Temple–Kato bounds from the top down for a quadratic-plus-quartic potential in two dimensions

(a) A particle in two dimensions has H = −∇² + V with V = r⁴/2 + 2r² (ħ²/2m = 1). E₀ < E₁ < … are its levels among radial states. Starting from a crude lower bound on E₂, enclose E₁ and then E₀.
(b) E₀ < E₁ < … are its levels with angular momentum ℓ = 1. The rest is as in (a).

Bounds are rounded outwards (lower ones down, upper ones up), and energy variances are rounded up. Gaps and percentages come from the rounded numbers as printed.

(a) Here ∇²ψ = ψ″ + ψ′/r, with weight r.

The harmonic potential V₀ = 4r² has levels eₙ = 2(4n + 2). Since
  V − V₀ + 2 = r⁴/2 − 2r² + 2 = (1/2)(r² − 2)² ≥ 0
min–max gives E₂ ≥ 20 − 2 = 18.

Write η for a state's mean energy and σ² for its variance. For χ = (r² − 1/2)φ with φ = e^(−r²), (H − 11)χ = (r⁶/2 − 9r⁴/4 + 2r² − 1/2)φ. Averaging over the normalized φ², ⟨rⁿ⁺²⟩/⟨rⁿ⟩ = (n + 2)/4, so ⟨r²⟩ = 1/2, ⟨r⁴⟩ = 1/2, ⟨r⁶⟩ = 3/4, ⟨r⁸⟩ = 3/2, ⟨r¹⁰⟩ = 15/4 and ⟨r¹²⟩ = 45/4. Then
  ‖χ‖² = ⟨r⁴ − r² + 1/4⟩ = 1/2 − 1/2 + 1/4 = 1/4
  (χ, (H − 11)χ) = ⟨r⁸/2 − 5r⁶/2 + 25r⁴/8 − 3r²/2 + 1/4⟩ = 3/4 − 15/8 + 25/16 − 3/4 + 1/4 = −1/16
  ‖(H − 11)χ‖² = ⟨r¹²/4 − 9r¹⁰/4 + 113r⁸/16 − 19r⁶/2 + 25r⁴/4 − 2r² + 1/4⟩ = 45/16 − 135/16 + 339/32 − 57/8 + 25/8 − 1 + 1/4 = 7/32
so η₁ = 11 + (−1/16)/(1/4) = 43/4 and σ₁² = (7/32)/(1/4) − (1/4)² = 13/16. As (H − E₁)(H − 18) ≥ 0, E₁ ≥ 43/4 − (13/16)/(18 − 43/4) = 617/58 > 10.6379.

Now E₁ ≥ 21/2 serves in Temple's inequality for the lowest level. For ψ = φ = e^(−7r²/8), (H − 7/2)ψ = (r⁴/2 − 17r²/16)φ. Averaging over the normalized φ², ⟨rⁿ⁺²⟩/⟨rⁿ⟩ = 2(n + 2)/7, so ⟨r²⟩ = 4/7, ⟨r⁴⟩ = 32/49, ⟨r⁶⟩ = 384/343 and ⟨r⁸⟩ = 6144/2401. Then
  (ψ, (H − 7/2)ψ) = ⟨r⁴/2 − 17r²/16⟩ = 16/49 − 17/28 = −55/196
  ‖(H − 7/2)ψ‖² = ⟨r⁸/4 − 17r⁶/16 + 289r⁴/256⟩ = 1536/2401 − 408/343 + 289/392 = 3601/19208
so η = 7/2 − 55/196 = 631/196 and σ² = 3601/19208 − (55/196)² < 0.109. Thus E₀ ≥ 631/196 − 0.109/(21/2 − 631/196) > 3.2044.

Since E₀ ≤ 631/196, also (H − 631/196)(H − E₁) ≥ 0, and χ gives Kato's E₁ ≤ 43/4 + (13/16)/(43/4 − 631/196) = 64105/5904 < 10.8579.

So 3.2044 ≤ E₀ ≤ 3.2194, a gap of 0.47% of the zero-point energy. Numerically (uncertified) E₀ ≈ 3.21300. On the same scale the lower bound misses it by 0.27%, and the upper by 0.20%. The interval 10.6379 ≤ E₁ ≤ 10.8579, around the numerical 10.75305, is 2.9% of the numerical spacing. Note that η₁ ≈ 10.75000 lies below E₁, so it is no upper bound.

(b) Writing ψ = re^(iθ)f(r) makes f a radial function in 4 dimensions, with ∇²f = f″ + 3f′/r and weight r³.

The harmonic potential V₀ = 4r² has levels eₙ = 2(4n + 4). Since
  V − V₀ + 2 = r⁴/2 − 2r² + 2 = (1/2)(r² − 2)² ≥ 0
min–max gives E₂ ≥ 24 − 2 = 22.

For χ = (r² − 1)φ with φ = e^(−r²), (H − 15)χ = (r⁶/2 − 5r⁴/2 + 3r² − 1)φ. Averaging over the normalized φ², ⟨rⁿ⁺²⟩/⟨rⁿ⟩ = (n + 4)/4, so ⟨r²⟩ = 1, ⟨r⁴⟩ = 3/2, ⟨r⁶⟩ = 3, ⟨r⁸⟩ = 15/2, ⟨r¹⁰⟩ = 45/2 and ⟨r¹²⟩ = 315/4. Then
  ‖χ‖² = ⟨r⁴ − 2r² + 1⟩ = 3/2 − 2 + 1 = 1/2
  (χ, (H − 15)χ) = ⟨r⁸/2 − 3r⁶ + 11r⁴/2 − 4r² + 1⟩ = 15/4 − 9 + 33/4 − 4 + 1 = 0
  ‖(H − 15)χ‖² = ⟨r¹²/4 − 5r¹⁰/2 + 37r⁸/4 − 16r⁶ + 14r⁴ − 6r² + 1⟩ = 315/16 − 225/4 + 555/8 − 48 + 21 − 6 + 1 = 13/16
so η₁ = 15 and σ₁² = (13/16)/(1/2) = 13/8. As (H − E₁)(H − 22) ≥ 0, E₁ ≥ 15 − (13/8)/(22 − 15) = 827/56 > 14.767.

Now E₁ ≥ 29/2 serves in Temple's inequality for the lowest level. For f = φ = e^(−15r²/16), (H − 15/2)f = (r⁴/2 − 97r²/64)φ. Averaging over the normalized φ², ⟨rⁿ⁺²⟩/⟨rⁿ⟩ = 4(n + 4)/15, so ⟨r²⟩ = 16/15, ⟨r⁴⟩ = 128/75, ⟨r⁶⟩ = 4096/1125 and ⟨r⁸⟩ = 32768/3375. Then
  (f, (H − 15/2)f) = ⟨r⁴/2 − 97r²/64⟩ = 64/75 − 97/60 = −229/300
  ‖(H − 15/2)f‖² = ⟨r⁸/4 − 97r⁶/64 + 9409r⁴/4096⟩ = 8192/3375 − 6208/1125 + 9409/2400 = 89581/108000
so η = 15/2 − 229/300 = 2021/300 and σ² = 89581/108000 − (229/300)² < 0.247. Thus E₀ ≥ 2021/300 − 0.247/(29/2 − 2021/300) > 6.704.

Since E₀ ≤ 2021/300, also (H − 2021/300)(H − E₁) ≥ 0, and χ gives Kato's E₁ ≤ 15 + (13/8)/(15 − 2021/300) = 75345/4958 < 15.197.

So 6.704 ≤ E₀ ≤ 6.737, a gap of 0.49% of the height above the bottom of the well. Numerically (uncertified) E₀ ≈ 6.7231. On the same scale the lower bound misses it by 0.28%, and the upper by 0.21%. The interval 14.767 ≤ E₁ ≤ 15.197, around the numerical 14.9356, is 5.2% of the numerical spacing.